A spin-8 Bose gas with collision energies 0, 1, 2, 3, 4, 5, 5, 6, 6: bounds for all particle numbers

N bosons of spin f = 8 share one spatial mode, so each has 17 states. With n_F the number of pairs of total spin F = 0, 2, 4, 6, 8, 10, 12, 14, 16,
H = n₂ + 2 n₄ + 3 n₆ + 4 n₈ + 5 n₁₀ + 5 n₁₂ + 6 n₁₄ + 6 n₁₆.
Bound the ground-state energy E_N for every N, and the energy per pair e = lim 2E_N/N².

Bounds are rounded outwards (lower ones down, upper ones up), and the certificate's constant and x_F terms down. Gaps and percentages come from the printed numbers, and pair fractions are rounded to sum to 1.

The energy per pair is linear in the fractions x_F of pairs with each F, and any condensate bounds it from above. In one Zeeman state the x_F are squared Clebsch–Gordan coefficients, and the energies are about 6 for |8⟩, 6 for |7⟩, 5.651 for |6⟩, 5.542 for |5⟩, 5.259 for |4⟩, 4.958 for |3⟩, 4.681 for |2⟩, 4.460 for |1⟩ and 4.347 for |0⟩. The lowest has x = (1/17, 24/323, 324/4199, 600/7429, 490/5681, 3528/37145, 23716/215441, 163592/1151495, 1840410/6678671). Among all superpositions of two Zeeman states, the following have the two lowest interior minima. The state √p |8⟩ + √(1 − p) |−8⟩ has at most 6 p² + 6 (1 − p)² + 3.056368 p(1 − p), which is at most 3.76410 at p = 1/2. The state √p |1⟩ + √(1 − p) |−1⟩ has at most 4.459695 p² + 4.459695 (1 − p)² + 7.624958 p(1 − p), which is at most 4.13609 at p = 1/2. A search over all 17 amplitudes finds nothing below the best of these, so e ≤ 3.76410, with x ≈ (0.0588, 0.2064, 0.1610, 0.0607, 0.0119, 0.0012, <10⁻⁴, <10⁻⁴, 0.5000).

For k = 1, …, 16, the rank-k multipole's square, N + 2 Σ R_k(F) n_F with the 6j symbol R_k(F) = 17{8 8 F; 8 8 k}, isn't negative. So G_k = Σ R_k(F) x_F ≥ −1/(N − 1), which tends to 0. Minimizing over the x_F under such conditions bounds e from below. Start from e ≥ 0 at x₀ = 1, and each time impose the violated one that gains most. Only the closest runners-up are named, and bounds come from the unrounded minima.
1. G₁ = (−72 x₀ − 69 x₂ − 62 x₄ − 51 x₆ − 36 x₈ − 17 x₁₀ + 6 x₁₂ + 33 x₁₄ + 64 x₁₆)/72 is −1 there. Imposing G₁ ≥ 0 gives e ≥ 3.17647, at x₀ = 8/17 and x₁₆ = 9/17. In its place, G₃ (which was −1.0) would give 2.52398, G₅ (which was −1.0) would give 1.56123 and G₁₅ (which was −1.0) would give 1.27777.
2. G₁₅ ≈ −x₀ − 0.1754 x₂ + 0.4561 x₄ + 0.3371 x₆ + 0.0952 x₈ + 0.0121 x₁₀ + 0.0006 x₁₂ + 1×10⁻⁵ x₁₄ + 3×10⁻⁸ x₁₆ is −0.471 there. Imposing G₁₅ ≥ 0 gives e ≥ 3.69393, at x₂ ≈ 0.353, x₄ ≈ 0.135 and x₁₆ ≈ 0.512. In its place, G₅ (which was −0.38) would give 3.67565, G₃ (which was −0.21) would give 3.63198 and G₇ (which was −0.45) would give 3.60813.
3. G₃ = (−1596 x₀ − 1211 x₂ − 469 x₄ + 301 x₆ + 714 x₈ + 505 x₁₀ − 231 x₁₂ − 735 x₁₄ + 784 x₁₆)/1596 is −0.056 there. Imposing G₃ ≥ 0 gives e ≥ 3.71942, at x₀ ≈ 0.154, x₄ ≈ 0.326, x₆ ≈ 0.017 and x₁₆ ≈ 0.503. In its place, G₁₄ (which was −0.10) would give 3.70230.
4. G₉ = (−17480 x₀ + 5175 x₂ + 690 x₄ − 3915 x₆ + 5084 x₈ − 5309 x₁₀ + 5110 x₁₂ + 2761 x₁₄ + 64 x₁₆)/17480 is −0.143 there. Imposing G₉ ≥ 0 gives e ≥ 3.76145, at x₀ ≈ 0.0537, x₂ ≈ 0.2205, x₄ ≈ 0.1400, x₆ ≈ 0.0846 and x₁₆ ≈ 0.5012. In its place, G₁₃ (which was −0.19) would give 3.76070.
5. G₁₂ ≈ x₀ − 0.4939 x₂ + 0.3465 x₄ − 0.2138 x₆ − 0.008 x₈ + 0.343 x₁₀ + 0.0961 x₁₂ + 0.0055 x₁₄ + 4×10⁻⁵ x₁₆ is −0.0248 there. Imposing G₁₂ ≥ 0 gives e ≥ 3.76275, at x₀ ≈ 0.05910, x₂ ≈ 0.20608, x₄ ≈ 0.16109, x₆ ≈ 0.06109, x₈ ≈ 0.01231 and x₁₆ ≈ 0.50033. In its place, G₁₀ (which was −0.017) would give 3.76264.
6. G₁₃ ≈ −x₀ + 0.3969 x₂ − 0.095 x₄ − 0.202 x₆ + 0.354 x₈ + 0.202 x₁₀ + 0.0282 x₁₂ + 0.001 x₁₄ + 5×10⁻⁶ x₁₆ is −0.00059 there. Imposing G₁₃ ≥ 0 gives e ≥ 3.76298, at x₀ ≈ 0.058943, x₂ ≈ 0.206292, x₄ ≈ 0.161339, x₆ ≈ 0.060254, x₈ ≈ 0.012890 and x₁₆ ≈ 0.500282. In its place, G₁₁ (which was −0.00077) would give 3.76286.
7. G₁₁ = (−78660 x₀ + 38985 x₂ − 29325 x₄ + 25845 x₆ − 25074 x₈ + 19861 x₁₀ + 17561 x₁₂ + 1721 x₁₄ + 16 x₁₆)/78660 is −0.00106 there. Imposing G₁₁ ≥ 0 gives e ≥ 3.76363, at x₀ ≈ 0.0567, x₂ ≈ 0.2055, x₄ ≈ 0.1668, x₆ ≈ 0.0609, x₈ ≈ 0.0094 and x₁₆ ≈ 0.5007. In its place, G₇ (which was −0.00039) would give 3.76303.
8. G₁₄ ≈ x₀ − 0.182 x₂ − 0.2851 x₄ + 0.3483 x₆ + 0.2886 x₈ + 0.0667 x₁₀ + 0.0055 x₁₂ + 0.0001 x₁₄ + 5×10⁻⁷ x₁₆ is −0.0043 there. Imposing G₁₄ ≥ 0 gives e ≥ 3.76398, at x₀ ≈ 0.059, x₂ ≈ 0.206, x₄ ≈ 0.161, x₆ ≈ 0.061, x₈ ≈ 0.012, x₁₀ ≈ 0.001 and x₁₆ ≈ 0.500.
All 16 now hold. As Σ x_F = 1,
x₂ + 2 x₄ + 3 x₆ + 4 x₈ + 5 x₁₀ + 5 x₁₂ + 6 x₁₄ + 6 x₁₆ ≥ 3.763978 + 2.51513 G₁ + 2.26089 G₁₅ + 2.30926 G₁₂ + 2.6572 G₁₃ + 1.19984 G₁₁ + 2.55982 G₁₄ + 0.445964 x₁₂ + 1.041147 x₁₄,
so for every N, 3.763978 N(N − 1) − 13.50214 N ≤ 2E_N ≤ 3.76410 N(N − 1). This certificate is rounded. The unrounded one, which isn't printed, proves the stronger 3.76398.

Unrounded, the best condensate has, for k ≤ 8, G₁ = 0, G₂ ≈ 0.70, G₃ = 0, G₄ ≈ 0.30, G₅ = 0, G₆ ≈ 0.079, G₇ = 0, G₈ ≈ 0.012. With its energy rounded up to 3.76410, the excess of 0.000122 over 3.763978 comes from the certificate's terms (multiplier times value in the unrounded state), led by 2.30926·3.51×10⁻⁵ for G₁₂ (66%) and 0.445964·5.16×10⁻⁵ for x₁₂ (19%). The other 15% is rounding and smaller terms.

Any q of the bosons have at least the q-particle ground energy, so that energy per pair also bounds e. It can be taken for the plain H, or after subtracting the best multiples of the G_k.
q | levels | e ≥, plain | e ≥, with G_k | gap | time
2 | 9 | 0.00000 | 3.76398 | 0.012% | 2 ms
3 | 41 | 2.64571 | 3.76398 | 0.012% | 0.3 s
4 | 177 | 2.64571 | 3.76401 | 0.0088% | 3 s
Gaps are shares of 244/51 − 3.76410, the gain over the mean pair energy. So 3.76401 ≤ e ≤ 3.76410, with the lower bound from the row q = 4, whose own certificate isn't printed. With the energy capped at that upper bound, the linear program proves that the optimal condensate has 0.058 ≤ x₀ and a spin per boson, √(72 G₁), of at most 0.06.

At finite N, the bounds on E_N are:
N | ≥ (same certificate) | ≥ (linear program at this N) | ≤ (diagonalization) | ≤ (condensate)
4 | −4.5 | 15.0 | 15.9 | 22.6
5 | 3.8 | 28.2 | 31.2 | 37.7
6 | 15.9 | 45.1 | 46.7 | 56.5
8 | 51.3 | 90.2 | 92.5 | 105.4